Thermal correlation of the spin-½ XY ferromagnet on the triangular tube at T = 12

The infinite triangular tube has sites A, B and C in each cell (x). With a bare letter meaning cell 0, the bonds of type 1 are the translates of A–A(1), B–B(1) and C–C(1); those of type 2 are the translates of A–B, A–C and B–C. Each site has Pauli matrices X, Y, Z, and H is the sum of −XᵢXⱼ − YᵢYⱼ over bonds of type 1 and −2 XᵢXⱼ − 2 YᵢYⱼ over bonds of type 2. Bound ⟨X₁X₂⟩, where spin 1 is on A and spin 2 is on B, in any equilibrium state at temperature T = 12 that has all of H's symmetries.

Bounds are rounded outwards (lower ones down, upper ones up), unless marked "about". Gaps come from the printed numbers.

In equilibrium no local operator a can lower the free energy, which gives the energy–entropy balance ⟨a†[H,a]⟩/T ≥ ⟨a†a⟩ ln(⟨a†a⟩/⟨aa†⟩). The right side is convex, and so at least its tangent (1 + t)⟨a†a⟩ − c⟨aa†⟩ whenever c ≥ eᵗ.

Number the nearby sites 3 = A(1), 4 = A(−1), 5 = C, 6 = B(1), 7 = B(−1). Then [H, X₁] = 2iZ₁Y₃ + 2iZ₁Y₄ + 4iZ₁Y₂ + 4iZ₁Y₅ and [H, Z₁] = 2iY₁X₃ + 2iY₁X₄ − 2iX₁Y₃ − 2iX₁Y₄ + 4iY₁X₂ − 4iX₁Y₂ + 4iY₁X₅ − 4iX₁Y₅, and so on. Symmetry, with complex conjugation, reduces the averages needed below to m₁ = ⟨X₁X₂⟩, m₂ = ⟨Z₁Z₂⟩, m₃ = ⟨X₁X₃⟩ and m₄ = ⟨X₂X₃⟩. Each inequality is scaled to whole numbers.

For a lower bound:
a = Z₂ − iX₁Y₂ + iY₁X₂ − Z₁ has ⟨a†a⟩ = 4 − 8m₁ − 4m₂, ⟨aa†⟩ = 4 + 8m₁ − 4m₂ and ⟨a†[H,a]⟩ = −32 + 64m₁ + 32m₂ + 32m₃ − 32m₄, and with t = 1/8, c = 17/15 gives −79 + 702m₁ + 79m₂ + 80m₃ − 80m₄ ≥ 0.
a = X₂ + X₁ − iY₁Z₂ − iZ₁Y₂ has ⟨a†a⟩ = 4 + 4m₂, ⟨aa†⟩ = 4 + 8m₁ − 4m₂ and ⟨a†[H,a]⟩ = −16 + 32m₁ − 16m₂ + 32m₃, and with t = 1/4, c = 9/7 gives −25 + 272m₁ − 241m₂ + 56m₃ ≥ 0.
The positive operator (1 + X₂X₃)(1 − X₁X₃) gives 1 − m₁ − m₃ + m₄ ≥ 0.
Added with weights 3, 1, 219, these make −43 + 2159m₁ − 4m₂ + 77m₃ − 21m₄ ≥ 0. As no m exceeds 1 in size, m₁ ≥ −59/2159, about −0.027.

For an upper bound:
a = X₂ + X₁ + iY₁Z₂ + iZ₁Y₂ has ⟨a†a⟩ = 4 + 8m₁ − 4m₂, ⟨aa†⟩ = 4 + 4m₂ and ⟨a†[H,a]⟩ = 16 + 96m₁ − 16m₂ + 32m₃ + 32m₄, and with t = 1, c = 11/4 gives 13 − 24m₁ + 53m₂ + 8m₃ + 8m₄ ≥ 0.
a = Z₂ + iX₁Y₂ − iY₁X₂ − Z₁ has ⟨a†a⟩ = 4 + 8m₁ − 4m₂, ⟨aa†⟩ = 4 − 8m₁ − 4m₂ and ⟨a†[H,a]⟩ = 32 + 128m₁ − 32m₂ + 32m₃ + 32m₄, and with t = 3/2, c = 9/2 gives 4 − 17m₁ − 4m₂ + m₃ + m₄ ≥ 0.
Added with weights 1, 13, these make 65 − 245m₁ + m₂ + 21m₃ + 21m₄ ≥ 0. As no m exceeds 1 in size, m₁ ≤ 108/245, about 0.441.

Imposing this for every a on k connected sites, at 12 equally spaced t up to ±0.6875, with stationarity and positive density matrices on k + 1 sites, is a semidefinite program. Gaps are relative to a 14-site cluster's uncertified 0.19.
k | shapes of k sites | unknown averages | m₁ ≥ | m₁ ≤ | gap | time
1 | 1 | 4 | −0.502 | 1.000 | 791% | 0.1 s
2 | 2 | 8 | 0.089 | 0.312 | 117% | 0.3 s
3 | 3 | 74 | 0.143 | 0.263 | 63% | 2 s

At k = 3, the range is [−0.334, 0.667] without the balance inequalities, [0.134, 0.636] with only the negative t, [0.108, 0.263] with only the positive t, and [0.140, 0.283] with four t up to ±0.5625. Leaving out stationarity changes neither end by as much as 0.001. At other temperatures, with the t spaced to suit, it is [0.041, 0.046] at T = 48, [0.080, 0.100] at T = 24, [0.203, 0.616] at T = 6 and [0.237, 0.667] at T = 3.